Lehmann's bounds on two ¹A₁ levels of two electrons on five charges 3/2 (centred tetrahedron, R = 1.5 bohr)

Two electrons move in the continuum around fixed point charges: X(2), X(3), X(4) and X(5) form a regular tetrahedron, at a distance R from X(1) at its centre, where R = 1.5. In atomic units Ĥ = h₁ + h₂ + 1/r₁₂, with h = −∇²/2 − (3/2)/r_X(1) − (3/2)/r_X(2) − (3/2)/r_X(3) − (3/2)/r_X(4) − (3/2)/r_X(5). Energies omit the Coulomb energy among the centres, 4·(9/4)/1.5 + 6·(9/4)/2.4495 ≈ 11.511. The point group is Td, with X(1) at (0, 0, 0) and X(2) at (0.87, 0.87, 0.87) and the others placed by symmetry. In the sector ¹A₁ (totally symmetric), the levels are E₀ ≤ E₁ ≤ …, with each multiplet counted once. Enclose the lowest few together.

Energy bounds are rounded outwards (lower ones and ρ down, upper ones up), and certified gaps are rounded up. The height above E₀ and its percentage come from the printed bounds.

The states of h below −1.37 are counted by the eigenvalues above 1 of its Birman–Schwinger kernel. Expanding that in 1425 Sturmians, with a bound on the rest, shows that eigenvalue number 27 is at most 0.959, so there are only 26: 4×a₁ + 5×t₂ + 2×e + t₁. Gaussian orbitals |i⟩ approximate those, and 2×t₂ + a₁ + e more allow for correlation. Bounds on their residuals prove h ≥ Σ eᵢ|i⟩⟨i| − 1.37(1 − P), where P projects on all 35. These are the main ones used below, with their radius about the centre of charge, their mean inverse distance from each kind of centre (which shows where they sit) and their e:

orbital | √⟨r²⟩ | ⟨1/r_X(1)⟩ | ⟨1/r_X(2)⟩ | e
1a₁ | 1.02 | 1.58 | 0.69 | −5.114
1t₂ | 1.58 | 0.74 | 0.75 | −3.855
2a₁ | 1.76 | 1.11 | 0.67 | −3.210
2t₂ | 1.90 | 0.64 | 0.57 | −2.648
3a₁ | 2.6 | 0.46 | 0.50 | −2.010
4a₁ | 3.2 | 0.55 | 0.38 | −1.708

Without repulsion a configuration has its bare energy, the sum of its e. A state with an electron outside P is only known to lie above −5.114 − 1.37 = −6.484, a ceiling on every bound from these orbitals. Bazley's projection restores part of the repulsion: by Cauchy–Schwarz, 1/r₁₂ is at least the operator that is (Q r₁₂ Q)⁻¹ on a set Q of configurations and 0 elsewhere, so that replacement lowers every level.

Alone in Q, a configuration is lifted by 1/⟨r₁₂⟩, which is less than its true ⟨1/r₁₂⟩, while the others stay at their bare energies. The lowest few are:

sector | configuration | bare | ⟨r₁₂⟩ | bare + 1/⟨r₁₂⟩ | ⟨1/r₁₂⟩
¹A₁ | (1a₁)² | −5.114 − 5.114 = −10.228 | 1.305 | −9.46 | 1.01
¹A₁ | 1a₁ 2a₁ | −5.114 − 3.210 = −8.324 | 1.793 | −7.77 | 0.877
¹A₁ | (1t₂)² | −3.855 − 3.855 = −7.710 | 1.676 | −7.11 | 0.910
¹A₁ | 1a₁ 3a₁ | −5.114 − 2.010 = −7.124 | 2.636 | −6.74 | 0.459
¹A₁ | 1a₁ 4a₁ | −5.114 − 1.708 = −6.822 | 3.065 | −6.50 | 0.459
¹A₁ | 1t₂ 2t₂ | −3.855 − 2.648 = −6.503 | 2.114 | −6.03 | 0.679
¹A₁ | (2a₁)² | −3.210 − 3.210 = −6.420 | 2.282 | −5.98 | 0.611

That projection supplies a ρ ≤ Eₙ. Take the lowest n Ritz functions ψ of K correlated Gaussians, with upper bounds λ and residuals r = (Ĥ − λ)ψ. If their matrix of (Ĥ − x)(Ĥ − ρ) has k negative eigenvalues, then at least k levels lie between x and ρ, so Eₙ₋ₖ > x. That is Lehmann's bound. Even with half its kinetic energy, h is certified to stay above −6.7. So with T the electrons' kinetic energy and any s > 0, Ĥ + c ≥ (T + s)/2 for c = 13.4 + s/2. Dividing the product by Ĥ + c gives a weighted bound, in which (ρ + c)μ takes the place of ‖r‖² when x is near λ, for a certified μ ≥ 2⟨r|(T + s)⁻¹|r⟩. For comparison, "one by one" estimates the gap from applying that to single functions from the top down, each taking as its ρ the better of the result for the level above and Bazley's bound on it.

¹A₁ has 5·6/2 (a₁⊗a₁) + 7·8/2 (t₂⊗t₂) + 3·4/2 (e⊗e) + 1·2/2 (t₁⊗t₁) = 50 configurations. With Q made from the lowest orbitals:

orbitals | size of Q | E₀ ≥ | E₁ ≥ | E₂ ≥
1 | 1 | −9.462 | −8.324 | −7.710
4 | 2 | −9.437 | −8.324 | −7.124
5 | 4 | −9.394 | −7.675 | −7.124
8 | 6 | −9.390 | −7.675 | −7.124
11 | 10 | −9.389 | −7.671 | −6.985
18 | 18 | −9.378 | −7.644 | −6.974
26 | 29 | −9.376 | −7.643 | −6.966
30 | 40 | −9.360 | −7.616 | −6.959
35 | 50 | −9.357 | −7.614 | −6.946

Take n = 2, ρ = −6.946, s = 2 and c = 14.4. In brackets is each Ritz value's gap to its weighted lower bound, with both rounded outwards:

K | λ₀ | λ₁ | seconds
2 | −9.068 (2.761) | −7.204 (2.975) | 0.4
4 | −9.230 (0.663) | −7.399 (2.163) | 0.8
8 | −9.292 (0.159) | −7.488 (0.919) | 2.1
16 | −9.307 (0.051) | −7.518 (0.249) | 6.6
32 | −9.3135 (0.0073) | −7.526 (0.041) | 21
64 | −9.31430 (0.00093) | −7.5276 (0.0050) | 74

At K = 64, the certified gaps compare with the estimates from the matrix's diagonal alone:

level | ‖r‖²/(ρ − λ) | unweighted gap | μ(ρ + c)/(ρ − λ) | weighted gap | one by one
E₀ | 0.374/2.36830 ≈ 0.16 | 0.17 | 0.000291·7.454/2.36830 ≈ 0.00092 | 0.00093 | 0.0011
E₁ | 0.393/0.5816 ≈ 0.68 | 0.68 | 0.000384·7.454/0.5816 ≈ 0.0049 | 0.0050 | 0.0049

level | leading configurations (uncertified) | best enclosure | height above E₀
E₀ | (1a₁)² 96% | [−9.31523, −9.31430] | —
E₁ | 1a₁ 2a₁ 87% | [−7.5326, −7.5276] | [1.78170, 1.78763] (±0.17%)